Casimir bounds for a Heisenberg magnet in a field on a graph of eight sites and eight bonds

Site i has spin sᵢ and spin vector Sᵢ (ħ = 1). Enclose the lowest eigenvalue E₀ of
  (a) H = S₁·S₂ + S₂·S₃ + S₂·S₄ + S₃·S₅ + S₄·S₆ + S₅·S₇ + S₆·S₇ + S₇·S₈ − 3Σᵢ Sᵢᶻ, with all spins 1
  (b) H = −S₁·S₂ + 2S₂·S₃ + 2S₂·S₄ − S₃·S₅ − S₄·S₆ + 2S₅·S₇ + 2S₆·S₇ − S₇·S₈ − 2Σᵢ Sᵢᶻ, with all spins 1/2

Bounds are rounded outwards (lower ones down, upper ones up). Percentages come from the rounded numbers as printed.

(a) Giving each term its own lowest eigenvalue, E₀ ≥ −40. Larger blocks can do better, and the addition of angular momenta solves some of them.

Two groups of sites whose spins add up to p and q have, at total spin S, a scalar product of at least [S(S+1) − p(p+1) − q(q+1)]/2. When a block's field μ equals one of its allowed values of S, S(S+1)/2 − μS is least there. Allowing single bonds to take shares of the field, write H as the sum of the left sides in
  2(−S₁ᶻ) ≥ −2
  2(−S₈ᶻ) ≥ −2
  S₁·S₂ − (S₁ + S₂)ᶻ ≥ (2 − 2·2)/2 − 1 = −2
  S₂·S₃ − (S₂ + S₃)ᶻ ≥ −2
  S₂·S₄ − (S₂ + S₄)ᶻ ≥ −2
  S₃·S₅ − 2(S₃ + S₅)ᶻ ≥ (6 − 2·2)/2 − 4 = −3
  S₄·S₆ − 2(S₄ + S₆)ᶻ ≥ −3
  S₅·S₇ − (S₅ + S₇)ᶻ ≥ −2
  S₆·S₇ − (S₆ + S₇)ᶻ ≥ −2
  S₇·S₈ − (S₇ + S₈)ᶻ ≥ −2
The shared terms add up: −2 − 1 = −3 for S₁ᶻ, S₈ᶻ; −1 − 1 − 1 = −3 for S₂ᶻ, S₇ᶻ; −1 − 1·2 = −3 for S₃ᶻ, S₄ᶻ; −1·2 − 1 = −3 for S₅ᶻ, S₆ᶻ. So E₀ ≥ −22.

Allowing stars (a site with some of its neighbours), write H as the sum of the left sides in
  −S₁ᶻ ≥ −1
  −S₈ᶻ ≥ −1
  S₃·S₅ − (S₃ + S₅)ᶻ ≥ −2
  S₄·S₆ − (S₄ + S₆)ᶻ ≥ −2
  (1/2)[S₂·(S₁ + S₃) − 2(S₁ + S₂ + S₃)ᶻ] ≥ (1/2)[(6 − 2 − 6)/2 − 4] = −5/2
  (1/2)[S₂·(S₁ + S₄) − 2(S₁ + S₂ + S₄)ᶻ] ≥ −5/2
  (1/2)[S₂·(S₃ + S₄) − 2(S₂ + S₃ + S₄)ᶻ] ≥ −5/2
  (1/2)[S₇·(S₅ + S₆) − 2(S₅ + S₆ + S₇)ᶻ] ≥ −5/2
  (1/2)[S₇·(S₅ + S₈) − 2(S₅ + S₇ + S₈)ᶻ] ≥ −5/2
  (1/2)[S₇·(S₆ + S₈) − 2(S₆ + S₇ + S₈)ᶻ] ≥ −5/2
Here −1 − (1/2)·2 − (1/2)·2 = −3 for S₁ᶻ, S₈ᶻ, S₃ᶻ, S₅ᶻ, S₄ᶻ, S₆ᶻ; 1/2 + 1/2 = 1 for S₁·S₂, S₂·S₃, S₂·S₄, S₅·S₇, S₆·S₇, S₇·S₈; −(1/2)·2 − (1/2)·2 − (1/2)·2 = −3 for S₂ᶻ, S₇ᶻ. So E₀ ≥ −21.

For an upper bound, take the state with
  S₁ + S₃ + S₄ (spin 3) and S₂ coupled to spin 2 up, with scalar product −4 and ⟨S₁ᶻ⟩ = ⟨S₃ᶻ⟩ = ⟨S₄ᶻ⟩ = 8/9, ⟨S₂ᶻ⟩ = −2/3
  S₇ and S₅ + S₆ + S₈ (spin 3) coupled to spin 2 up, with scalar product −4 and ⟨S₅ᶻ⟩ = ⟨S₆ᶻ⟩ = ⟨S₈ᶻ⟩ = 8/9, ⟨S₇ᶻ⟩ = −2/3
In a group of sites at its largest spin p, Sᵢ acts as sᵢ/p times the group's spin, and an inner bond gives sᵢsⱼ. The moments follow from a rule: if spins p and q are coupled to total spin S with Sᶻ = S, the first has the mean z component [S(S+1) + p(p+1) − q(q+1)]/(2S + 2). A bond between separate factors of the state gives ⟨Sᵢᶻ⟩⟨Sⱼᶻ⟩. This gives ⟨H⟩ = −4/3 − 4/3 − 4/3 + (8/9)·(8/9) + (8/9)·(8/9) − 4/3 − 4/3 − 4/3 − 3·4 = −1492/81 ≤ −18.4197.

Hence −21 ≤ E₀ ≤ −18.4197, a gap of 14% of the trial energy's depth below the spectrum's mean (at 0). Numerically (uncertified) E₀ ≈ −19.1263, so the lower bound has 73% of the slack.

(b) Term by term, E₀ ≥ −15.

If the spins of two groups of sites add up to p ≥ q, the scalar product of their spin vectors is at least −q(p + 1). Allowing single bonds to take shares of the field, write H as the sum of the left sides in
  −S₁·S₂ ≥ −1/4
  −S₃·S₅ ≥ −1/4
  −S₄·S₆ ≥ −1/4
  −S₇·S₈ ≥ −1/4
  2(−S₁ᶻ) ≥ −1
  2(−S₄ᶻ) ≥ −1
  2(−S₆ᶻ) ≥ −1
  2(−S₈ᶻ) ≥ −1
  2[S₂·S₃ − (S₂ + S₃)ᶻ] ≥ 2[(2 − 2·(3/4))/2 − 1] = −3/2
  2S₂·S₄ ≥ −2·(1/2)·(3/2) = −3/2
  2[S₅·S₇ − (S₅ + S₇)ᶻ] ≥ −3/2
  2S₆·S₇ ≥ −3/2
So E₀ ≥ −11.

Allowing stars, write H as the sum of the left sides in
  −S₁·S₂ ≥ −1/4
  −S₃·S₅ ≥ −1/4
  −S₄·S₆ ≥ −1/4
  −S₇·S₈ ≥ −1/4
  2(−S₁ᶻ) ≥ −1
  2(−S₈ᶻ) ≥ −1
  (2/3)S₂·(S₃ + S₄) ≥ −(2/3)·(1/2)·2 = −2/3
  (4/3)[S₂·(S₃ + S₄) − (3/2)(S₂ + S₃ + S₄)ᶻ] ≥ (4/3)[(15/4 − 3/4 − 2)/2 − 9/4] = −7/3
  (2/3)S₇·(S₅ + S₆) ≥ −2/3
  (4/3)[S₇·(S₅ + S₆) − (3/2)(S₅ + S₆ + S₇)ᶻ] ≥ −7/3
Here 2/3 + 4/3 = 2 for S₂·S₃, S₂·S₄, S₅·S₇, S₆·S₇; −(4/3)·(3/2) = −2 for S₂ᶻ, S₃ᶻ, S₄ᶻ, S₇ᶻ, S₅ᶻ, S₆ᶻ. So E₀ ≥ −9.

For an upper bound, take the state with
  S₃ + S₄ (spin 1) and S₂ coupled to spin 1/2 up, with scalar product −1 and ⟨S₂ᶻ⟩ = −1/6, ⟨S₃ᶻ⟩ = ⟨S₄ᶻ⟩ = 1/3
  S₇ and S₅ + S₆ (spin 1) coupled to spin 1/2 up, with scalar product −1 and ⟨S₅ᶻ⟩ = ⟨S₆ᶻ⟩ = 1/3, ⟨S₇ᶻ⟩ = −1/6
  S₁ᶻ = S₈ᶻ = 1/2
This gives ⟨H⟩ = −(1/2)·(−1/6) + 2·(−1/2) + 2·(−1/2) − (1/3)·(1/3) − (1/3)·(1/3) + 2·(−1/2) + 2·(−1/2) − (−1/6)·(1/2) − 2·2 = −145/18 ≤ −8.0555.

Hence −9 ≤ E₀ ≤ −8.0555, a gap of 12% of the trial energy's depth below the spectrum's mean (at 0). Numerically E₀ ≈ −8.2232, so the lower bound has 82% of the slack.